Two-electron density-matrix bounds for HCS⁺, (10e, 9o)

The model geometry is linear, with these bond lengths in Å: C–S 1.48; C–H 1.10. H is the Coulomb Hamiltonian of 10 electrons in the 9 natural orbitals of a ¹A₁ CASSCF/cc-pVDZ solution, with 6 inner orbitals (4 a₁, 1 b₁, 1 b₂) kept full. This finite model is defined by its integrals in double precision, and its lower bounds say nothing about the continuum.

Orbitals (C2v labels; main atomic weights):
1 (a₁): mainly s (σ); S 3s 83%
2 (a₁): σ(C–H); H 1s 36%, C 2p 35%
3 (a₁): σ(C–S); S 3p 55%, C 2s 22%
4 (b₁), 5 (b₂): π(C–S); S 3p 59%, C 2p 40%
6 (b₁), 7 (b₂): π*(C–S); C 2p 58%, S 3p 39%
8 (a₁): σ*(C–S, C–H); C 2s 38%, S 3p 33%
9 (a₁): σ*(C–S, C–H); H 1s 49%, C 2p 32%

The determinant Φ with occupations |222220000⟩ lies at −435.6293 hartree. E is H's lowest singlet eigenvalue, in millihartree (mEh) from there, and −E will be called the correlation energy. How closely does each positivity condition bound E, and what does it forbid?

Energy bounds are rounded outwards (lower ones down, upper ones up). The gaps and percentages that follow come from the printed numbers, and are rounded down where marked ≥.

⟨H⟩ is linear in the one- and two-electron density matrices (the moments), so its minimum under conditions that every state obeys is a lower bound, here certified in interval arithmetic. The minimizing moments are called the optimum. With annihilators a, occupations n = a†a and their total N, ⟨B†B⟩ ≥ 0 for any linear combination B of monomials aa (D), a†a† (Q) or a†a (G). For aaa (T1) or a†aa (T2), the three-electron terms cancel in ⟨B†B + BB†⟩ ≥ 0. The moments are spin-invariant, and obey the sum rules ⟨X(N − 10)⟩ = ⟨XS_z⟩ = 0 for X = 1 or a†a. So the 10 electrons form 15 singlet and 30 triplet pairs, and the 8 holes 10 and 18. The 570 distinct moments fill blocks of these sizes.
operators | A₁ | A₂ | B₁ | B₂
D, Q, spin 0 | 21 | 4 | 10 | 10
D, Q, spin 1 | 12 | 4 | 10 | 10
G, spin 0 | 33 | 8 | 20 | 20
G, spin 1 | 33 | 8 | 20 | 20
T1, spin 1/2 | 80 | 40 | 60 | 60
T1, spin 3/2 | 20 | 20 | 22 | 22
T2, spin 1/2 | 245 | 120 | 182 | 182
T2, spin 3/2 | 100 | 60 | 82 | 82

H couples Φ by V = 199 mEh to a function with occupations |222111100⟩ that lies Δ = 901 above it, so those two alone reach about Δ/2 − √(V² + Δ²/4) = −42. Full CI (1,436 ¹A₁ functions) gives a state Ψ with the leading weights |222220000⟩ 0.904, |222111100⟩ 0.021, |222022000⟩ 0.017, |222200200⟩ 0.017, |221121010⟩ 0.0062, |221210110⟩ 0.0062 and occupations 1.994, 1.977, 1.972, 1.926, 1.926, 0.078, 0.078, 0.029, 0.018. Ψ proves E ≤ −139.443 and is numerically exact, so a lower bound's gap to that is its own slack. Among cheaper upper bounds, CISD (78 functions) gives −126.4, CISDT (298 functions) gives −128.7 and CISDTQ (751 functions) gives −138.77.

In the ladder, Pauli caps each spin orbital at one electron. An eigenvalue is the least value of a condition's mean square over B with coefficients of norm 1, and the last column has those below −10⁻⁵ of the next two conditions, at each optimum.
conditions | E ≥ | gap | gap over −E | seconds | eigenvalues
D | −7184 | 7044.557 | 5052% | 0.5 | Q −3.8, G −19
D+Pauli | −4971 | 4831.557 | 3465% | 0.1 | Q −1.0, G −6.6
DQ | −942 | 802.557 | 576% | 0.1 | G −1.9, T1 −0.38
DG | −182.0 | 42.557 | 31% | 0.2 | Q −0.074, T1 −0.071
DQG | −161.1 | 21.657 | 16% | 0.3 | T1 −0.010, T2 −0.016
DQG+T1 | −148.73 | 9.287 | 6.7% | 0.8 | T2 −0.0038
DQG+T2 | −140.570 | 1.127 | 0.81% | 4.0 | –
DQG+T1+T2 | −140.570 | 1.127 | 0.81% | 4.5 | –

D alone lets orbital 1 [mainly s (σ)] hold 4.77 electrons, and Pauli closes 31% of the D gap.

The D+Pauli optimum violates Q, for example on orbital 2 [σ(C–H)]. For B = a†₂↑a†₂↓, B†B = (1−n₂↑)(1−n₂↓) = 1 − n₂↑ − n₂↓ + n₂↑n₂↓ has the mean 0.008 in Ψ, but −0.830 in that optimum. In all, Q closes 83% of the D+Pauli gap. Imposing this inequality alone gives E ≥ −4752, or 5.4% of the gain from Q.

The DQ optimum violates G, for example on orbitals 4 [π(C–S)] and 6 [π*(C–S)]. Take B₁ = a†₆↓a₄↓ and B₂ = a†₄↑a₆↑.
rounded mean of | Ψ | DQ
B₁†B₁ = n₄↓(1−n₆↓) = n₄↓ − n₄↓n₆↓ | 0.958 | 0.562
B₂†B₂ = (1−n₄↑)n₆↑ = n₆↑ − n₄↑n₆↑ | 0.034 | 0.063
B₁†B₂ = a†₄↓a₆↓a†₄↑a₆↑ = a†₄↑a†₄↓a₆↓a₆↑ | −0.135 | −0.523
In the last column the cross term's size exceeds the Cauchy–Schwarz limit √(0.562×0.063) = 0.188. For B = B₁ + B₂, ⟨B†B⟩ = 0.562 + 0.063 − 2×0.523 = −0.421, against 0.722 in Ψ. In all, G closes 97% of the DQ gap. Imposing this 2×2 block alone gives E ≥ −939, or 0.4% of the gain from G. All of G on these 2 orbitals gives E ≥ −938, or 0.5% of that gain.

The DG optimum violates Q, for example on orbitals 4, 5 [π(C–S)] and 6 [π*(C–S)]. Take B₁ = a†₆↑a†₆↓, B₂ = a†₄↑a†₄↓ and B₃ = a†₅↑a†₅↓.
rounded mean of | Ψ | DG
B₁†B₁ = (1−n₆↑)(1−n₆↓) = 1 − n₆↑ − n₆↓ + n₆↑n₆↓ | 0.945 | 0.937
B₂†B₂ = (1−n₄↑)(1−n₄↓) = 1 − n₄↑ − n₄↓ + n₄↑n₄↓ | 0.021 | 0.020
B₃†B₃ = (1−n₅↑)(1−n₅↓) = 1 − n₅↑ − n₅↓ + n₅↑n₅↓ | 0.021 | 0.020
B₁†B₂ = a₆↓a₆↑a†₄↑a†₄↓ = a†₄↑a†₄↓a₆↓a₆↑ | −0.135 | −0.159
B₁†B₃ = a₆↓a₆↑a†₅↑a†₅↓ = a†₅↑a†₅↓a₆↓a₆↑ | −0.013 | −0.018
B₂†B₃ = a₄↓a₄↑a†₅↑a†₅↓ = a†₅↑a†₅↓a₄↓a₄↑ | 0.004 | −0.024
For B = B₁ + 4B₂ + 3B₃, the last column gives ⟨B†B⟩ = 0.937 + 16×0.020 + 9×0.020 − 8×0.159 − 6×0.018 − 24×0.024 = −0.519, against 0.408 in Ψ. In all, Q closes 49% of the DG gap. Imposing this 3×3 block alone gives E ≥ −181.4, or 2.9% of the gain from Q. All of Q on these 3 orbitals gives E ≥ −181.2, or 3.8% of that gain.

The DQG optimum violates T1, for example on orbitals 2 [σ(C–H)], 6 [π*(C–S)] and 8, 9 [σ*(C–S, C–H)]. Take B₁ = a₈↑a₆↑a₂↑ and B₂ = a₉↑a₆↑a₂↑ (braces are anticommutators).
rounded mean of | Ψ | DQG
{B₁†, B₁} = n₂↑n₆↑n₈↑ + (1−n₂↑)(1−n₆↑)(1−n₈↑) = 1 − n₂↑ − n₆↑ − n₈↑ + n₂↑n₆↑ + n₂↑n₈↑ + n₆↑n₈↑ | 0.0089 | 0.0061
{B₂†, B₂} = n₂↑n₆↑n₉↑ + (1−n₂↑)(1−n₆↑)(1−n₉↑) | 0.0033 | −0.0003
{B₁†, B₂} = [n₂↑n₆↑ − (1−n₂↑)(1−n₆↑)]a†₈↑a₉↑ = −(1 − n₂↑ − n₆↑)a†₈↑a₉↑ | 0.0039 | 0.0040
The last column's −0.0003 for B₂ is already impossible, and the cross term makes it worse. For B = B₁ − 2B₂, ⟨B†B + BB†⟩ = 0.0061 − 4×0.0003 − 4×0.0040 = −0.0111, against 0.0065 in Ψ. In all, T1 closes 57% of the DQG gap. Imposing this 2×2 block alone gains next to nothing. All of T1 on these 4 orbitals gives E ≥ −160.7, or 3.2% of the gain from T1.

The DQG optimum violates T2, for example on orbitals 5 [π(C–S)] and 6, 7 [π*(C–S)]. Take B₁ = a†₆↓a₇↑a₅↓ and B₂ = a†₆↑a₇↑a₅↑.
rounded mean of | Ψ | DQG
{B₁†, B₁} = n₅↓(1−n₆↓)n₇↑ + (1−n₅↓)n₆↓(1−n₇↑) = n₆↓ − n₅↓n₆↓ + n₅↓n₇↑ − n₆↓n₇↑ | 0.0119 | 0.0047
{B₂†, B₂} = n₅↑(1−n₆↑)n₇↑ + (1−n₅↑)n₆↑(1−n₇↑) | 0.0065 | 0.0040
{B₁†, B₂} = −[n₇↑ + (1−n₇↑)]a†₅↓a†₆↑a₆↓a₅↑ = −a†₅↓a†₆↑a₆↓a₅↑ | −0.0035 | −0.0072
In the last column the cross term's size exceeds the Cauchy–Schwarz limit √(0.0047×0.0040) = 0.0043. For B = B₁ + B₂, ⟨B†B + BB†⟩ = 0.0047 + 0.0040 − 2×0.0072 = −0.0057, against 0.0114 in Ψ. In all, T2 closes 95% of the DQG gap. Imposing this 2×2 block alone gains next to nothing. All of T2 on these 3 orbitals gains next to nothing.

The DQG+T1 optimum violates T2, for example on orbitals 1 [mainly s (σ)], 4, 5 [π(C–S)] and 6, 7 [π*(C–S)]. Take B₁ = a†₁↓a₇↑a₆↑, B₂ = a†₅↓a₄↑a₁↑, B₃ = a†₄↓a₅↑a₁↑ and B₄ = a†₁↓a₅↑a₄↑, with {B₁†, B₂} = {B₁†, B₃} = 0.
rounded mean of | Ψ | DQG+T1
{B₁†, B₁} = (1−n₁↓)n₆↑n₇↑ + n₁↓(1−n₆↑)(1−n₇↑) = n₁↓ − n₁↓n₆↑ − n₁↓n₇↑ + n₆↑n₇↑ | 0.9257 | 0.9179
{B₂†, B₂} = n₁↑n₄↑(1−n₅↓) + (1−n₁↑)(1−n₄↑)n₅↓ | 0.0257 | 0.0284
{B₃†, B₃} = n₁↑(1−n₄↓)n₅↑ + (1−n₁↑)n₄↓(1−n₅↑) | 0.0257 | 0.0284
{B₄†, B₄} = (1−n₁↓)n₄↑n₅↑ + n₁↓(1−n₄↑)(1−n₅↑) | 0.0063 | 0.0048
{B₁†, B₄} = [(1−n₁↓) + n₁↓]a†₆↑a†₇↑a₅↑a₄↑ = a†₆↑a†₇↑a₅↑a₄↑ | −0.0488 | −0.0563
{B₂†, B₃} = −[n₁↑ + (1−n₁↑)]a†₄↑a†₄↓a₅↓a₅↑ = −a†₄↑a†₄↓a₅↓a₅↑ | −0.0037 | −0.0024
{B₂†, B₄} = [n₄↑ + (1−n₄↑)]a†₁↑a†₁↓a₅↓a₅↑ = a†₁↑a†₁↓a₅↓a₅↑ | 0.0035 | 0.0055
{B₃†, B₄} = −[n₅↑ + (1−n₅↑)]a†₁↑a†₁↓a₄↓a₄↑ = −a†₁↑a†₁↓a₄↓a₄↑ | −0.0035 | −0.0055
For B = B₁ − 2B₂ + 2B₃ + 14B₄, the last column gives ⟨B†B + BB†⟩ = 0.9179 + 4×0.0284 + 4×0.0284 + 196×0.0048 − 28×0.0563 + 8×0.0024 − 56×0.0055 − 56×0.0055 = −0.0873, against 0.6373 in Ψ. In all, T2 closes 88% of the DQG+T1 gap. Imposing this 4×4 block alone gives E ≥ −148.69, or 0.5% of the gain from T2. All of T2 on these 5 orbitals gives E ≥ −148.63, or 1.2% of that gain.

The optima's moments, here and above, are uncertified. In this selection, n with no arrow counts both spins, and S is an orbital's spin.
rounded mean of | Ψ | DQG+T1+T2 | DQG+T1 | DQG | DQ
n₁ | 1.994 | 1.994 | 1.992 | 1.990 | 1.792
n₂ | 1.977 | 1.977 | 1.973 | 1.970 | 1.614
n₃ | 1.972 | 1.972 | 1.970 | 1.965 | 1.614
n₄, n₅ | 1.926 | 1.924 | 1.918 | 1.913 | 1.530
n₆, n₇ | 0.078 | 0.081 | 0.089 | 0.095 | 0.531
n₈ | 0.029 | 0.029 | 0.032 | 0.035 | 0.470
n₉ | 0.018 | 0.019 | 0.019 | 0.025 | 0.389
a†₆↑a†₆↓a₄↓a₄↑ | −0.135 | −0.136 | −0.139 | −0.141 | −0.523
a†₉↑a†₉↓a₂↓a₂↑ | −0.063 | −0.063 | −0.066 | −0.073 | −0.073
a†₈↑a†₈↓a₃↓a₃↑ | −0.042 | −0.042 | −0.045 | −0.035 | −0.159
S₄·S₆ | −0.017 | −0.017 | −0.019 | −0.016 | 0.110
S₃·S₈ | −0.009 | −0.009 | −0.009 | −0.009 | −0.015

So −140.570 ≤ E ≤ −139.443. CISD provably holds at least 126.4/161.1 ≥ 78.4% of the correlation energy by DQG, and 126.4/140.570 ≥ 89.9% by DQG+T1+T2.